Coupled CH₃ tops in dichloro(dimethyl)silane

In dichloro(dimethyl)silane (SMILES C[Si](C)(Cl)Cl), top 1 is a CH₃ on Si and top 2 a CH₃ on Si. Let φᵢ be top i's angle from the potential's minimum, right-handed about the bond that points out to it. With pᵢ = −i∂/∂φᵢ, yᵢ = 1 − cos 3φᵢ and sᵢ = sin 3φᵢ, the model on the torus is, in cm⁻¹,

H = 5.29p₁² + 5.29p₂² − 0.04p₁p₂ + 313y₁ + 313y₂ + 26y₁y₂ − 24s₁s₂.

The potential was fitted to MP2/def2-TZVP energies of relaxed structures (rms error 2 cm⁻¹), and the kinetic terms come from the moments of inertia; the rounded numbers define H. Each pᵢ is conserved modulo 3. Let E(σ₁,σ₂) be the lowest level with pᵢ ≡ σᵢ, and bound E(0,0), E(1,0), E(1,1) and E(1,−1) well enough to order them. All claims are about this model, not about experiment.

Bounds, including derived ones and the separated tops' levels, are rounded outwards (lower ones down, upper ones up), unless marked ≈. The percentage comes from the printed numbers.

First separate the tops, using −0.04p₁p₂ ≥ −0.02(p₁² + p₂²), 26y₁y₂ ≥ 0 and −24s₁s₂ ≥ −12(s₁² + s₂²). Then H ≥ h₁ + h₂, with h₁ = 5.27p₁² + 313y₁ − 12s₁² and h₂ the same for top 2. Plane waves with a bounded tail give their two lowest levels from below: h₁ has 80.377 and 235.733 for σ = 0, and 80.378 and 235.698 for σ = ±1. The sum of the two tops' lowest levels bounds a sector's lowest level. The smaller sum with one top excited, β, bounds its next level.

sector | separable bound | β
(0,0) | 160.754 | 316.11
(1,0) | 160.755 | 316.075
(1,1) | 160.756 | 316.076
(1,−1) | 160.756 | 316.076

Against the upper bound E(0,0) ≤ 166.870745 found below, this is 6.12 too low (3.7% of E(0,0), in 300 ms), whereas the product state closest to the last Ritz vector below gives E(0,0) ≤ 166.949, 0.078 higher. Switching on one coupling at a time (uncertified), −0.04p₁p₂ moves the level by −0.00029 and leaves a slack of 0.30; 26y₁y₂ moves the level by 0.49 and leaves a slack of 0.49; −24s₁s₂ moves the level by −0.088 and leaves a slack of 5.3.

In waves with pᵢ = σᵢ + 3kᵢ, the diagonal is the kinetic energy plus 652, and the elements for a step in (p₁, p₂) are −169.5 for ±(3, 0), −169.5 for ±(0, 3), 12.5 for ±(3, 3) and 0.5 for ±(3, −3). Keep |kᵢ| ≤ M. The Ritz vector's mean and variance, evaluated exactly, go into Temple's inequality with β. In the table it first beats the separable bound at M = 3, where it is 167.117 − 230.62/(316.11 − 167.117) ≈ 165.57 for E(0,0). Differences between sectors are taken before the levels' bounds are rounded.

M | E(0,0) | E(1,0) − E(0,0) | E(1,1) − E(1,−1) | time
1 | [−40, 231] | [−281, 274] | [−300, 300] | 6 ms
2 | [148, 173] | [−26, 25] | [−29, 29] | 10 ms
3 | [165.5, 167.2] | [−1.9, 1.7] | [−2.4, 2.4] | 20 ms
4 | [166.832, 166.876] | [−0.06, 0.05] | [−0.09, 0.09] | 40 ms
5 | [166.87024, 166.87079] | [−0.0003, 0.0013] | [−0.0014, 0.0014] | 60 ms
6 | [166.870741, 166.870746] | [0.000684, 0.000696] | [−1.1×10⁻⁵, 1.1×10⁻⁵] | 80 ms
7 | [166.870744, 166.870745] | [0.00069175, 0.00069180] | [−5.0×10⁻⁸, 4.8×10⁻⁸] | 100 ms
8 | [166.870744, 166.870745] | [0.00069178, 0.00069179] | [−9.3×10⁻¹⁰, −6.6×10⁻¹⁰] | 200 ms
9 | [166.870744, 166.870745] | [0.00069178, 0.00069179] | [−7.9390×10⁻¹⁰, −7.9343×10⁻¹⁰] | 200 ms
10 | [166.870744, 166.870745] | [0.00069178, 0.00069179] | [−7.9367×10⁻¹⁰, −7.9366×10⁻¹⁰] | 400 ms

The sign of E(1,0) − E(0,0) is fixed at M = 6 and the sign of E(1,1) − E(1,−1) is fixed at M = 8. The last row's bounds also put E(1,1) − E(1,0) in [0.00069178, 0.00069179], so the order in dichloro(dimethyl)silane is E(0,0) < E(1,0) < E(1,1) < E(1,−1). The splitting E(1,0) − E(0,0) is 20.739 to 20.740 MHz. For independent tops the splittings would add; here the mean of E(1,±1) departs from that by an amount in [4.14×10⁻⁹, 4.15×10⁻⁹]. Alone, and uncertified, −0.04p₁p₂ would make E(1,1) − E(1,−1) equal to −5.7×10⁻¹⁰, and −24s₁s₂ to 6.0×10⁻¹².

Gaps and ratios use the printed bounds unless stated. Intermediate decimals and uncertified values are each rounded from full precision. The conclusions use the row M = 10.